Charge transfer with four strictly correlated electrons on 5 sites of a square lattice

A finite lattice model has four electrons, at most two per site. The sites are A (0,0), B (1,0), C (3,0), D (4,0), E (4,1):

  A B   C D
          E

The Coulomb pair energy 100/r is rounded to w = 100, 71, 50, 33, 32, 25, 24 at squared distances r² = 1, 2, 4, 9, 10, 16, 17. A pair on one site has w = 150. For 0 ≤ x ≤ 1 the mean occupations are ρ = A 0.1 + x, B 0.45, C 2 − x, D 1.05 − x, E 0.4 + x. A plan is a mixture of configurations (lists of occupied sites) with these means, and V(x) is the least mean repulsion of any plan.

The pair energies are
    A   B   C   D   E
A 150 100  33  25  24
B     150  50  33  32
C         150 100  71
D             150 100
E                 150

Lower bounds. For a potential u on the sites, let c be the least of repulsion minus summed u over the 45 configurations. Averaging over a plan gives V(x) ≥ c + Σ u_i ρ_i(x), a line of slope u_A + u_E − u_C − u_D. Each u below is optimal at the stated x, and a configuration that attains c is in brackets.
1. At x = 0, u = (0, 42, 276, 259, 151) has c = 441 − 811 = −370 (ACCD) and Σuρ = 903.25 − 384x, so V ≥ 533.25 − 384x.
2. At x = 1, u = (25, 0, 72, 43, 63) has c = 335 − 185 = 150 (AACE) and Σuρ = 216.85 − 27x, so V ≥ 366.85 − 27x.
3. Lines 1 and 2 cross at x ≈ 0.47, where u = (0, 33, 133, 104, 45) has c = 341 − 270 = 71 (ABCD) and Σuρ = 408.05 − 192x, so V ≥ 479.05 − 192x.
4. Lines 1 and 3 cross at x ≈ 0.28, where u = (0, 42, 248, 210, 151) has c = 441 − 706 = −265 (ACCD) and Σuρ = 795.8 − 307x, so V ≥ 530.8 − 307x.
5. Lines 2 and 3 cross at x = 0.68, where u = (0, 33, 105, 76, 96) has c = 310 − 234 = 76 (ABCE) and Σuρ = 343.05 − 85x, so V ≥ 419.05 − 85x.
6. Lines 1 and 4 cross at x ≈ 0.03, where u = (0, 42, 248, 231, 151) has c = 441 − 727 = −286 (ACCD) and Σuρ = 817.85 − 328x, so V ≥ 531.85 − 328x.
7. Lines 3 and 5 cross at x ≈ 0.56, where u = (0, 33, 105, 76, 45) has c = 341 − 214 = 127 (ABCD) and Σuρ = 322.65 − 136x, so V ≥ 449.65 − 136x.

Upper bounds. At both ends, and wherever the highest line changes, a plan attains it:
x = 0: 0.45 BCCD + 0.4 CCDE + 0.1 ACCD + 0.05 CCDD costs 0.45·483 + 0.4·592 + 0.1·441 + 0.05·700 = 533.25.
Lines 1 and 6, x = 1.4/56 = 0.025: 0.425 BCCD + 0.425 CCDE + 0.125 ACCD + 0.025 BCDD costs 0.425·483 + 0.425·592 + 0.125·441 + 0.025·466 = 523.65.
Lines 6 and 4, x = 1.05/21 = 0.05: 0.4 BCCD + 0.4 CCDE + 0.15 ACCD + 0.05 BCDE costs 0.4·483 + 0.4·592 + 0.15·441 + 0.05·386 = 515.45.
Lines 4 and 3, x = 51.75/115 = 0.45: 0.45 BCDE + 0.4 ACCE + 0.15 ACCD costs 0.45·386 + 0.4·382 + 0.15·441 = 392.65.
Lines 3 and 7, x = 29.4/56 = 0.525: 0.475 ACCE + 0.375 BCDE + 0.075 ABCD + 0.075 ACDE costs 0.475·382 + 0.375·386 + 0.075·341 + 0.075·353 = 378.25.
Lines 7 and 5, x = 30.6/51 = 0.6: 0.4 ACCE + 0.3 BCDE + 0.15 ABCE + 0.15 ACDE costs 0.4·382 + 0.3·386 + 0.15·310 + 0.15·353 = 368.05.
Lines 5 and 2, x = 52.2/58 = 0.9: 0.45 ABCE + 0.3 ACEE + 0.15 ACDE + 0.1 ACCE costs 0.45·310 + 0.3·373 + 0.15·353 + 0.1·382 = 342.55.
x = 1: 0.45 ABCE + 0.4 ACEE + 0.1 AACE + 0.05 ACDE costs 0.45·310 + 0.4·373 + 0.1·335 + 0.05·353 = 339.85.
Mixing neighbouring plans attains it in between, so V is exact throughout. Its greatest sag below its end-to-end chord is 53.57, and relative to that the largest gap was 66% with 2 lines, 36% with 3, 24% with 4 and 3.7% with 5 or 6.

At a kink two potentials are optimal, so their difference stops a combination of counts n from fluctuating:
x | slope | in every optimal plan
0.025 | −384 → −328 | n(CD) = 3
0.05 | −328 → −307 | n(D) = 1
0.45 | −307 → −192 | 106n(A) + 97n(B) − 9n(C) = 88, and also n(AB) = 1
0.525 | −192 → −136 | n(CD) = 2
0.6 | −136 → −85 | n(E) = 1
0.9 | −85 → −27 | n(A) = 1
For any bias b between −307 and −192, V(x) − bx is least at x = 0.45.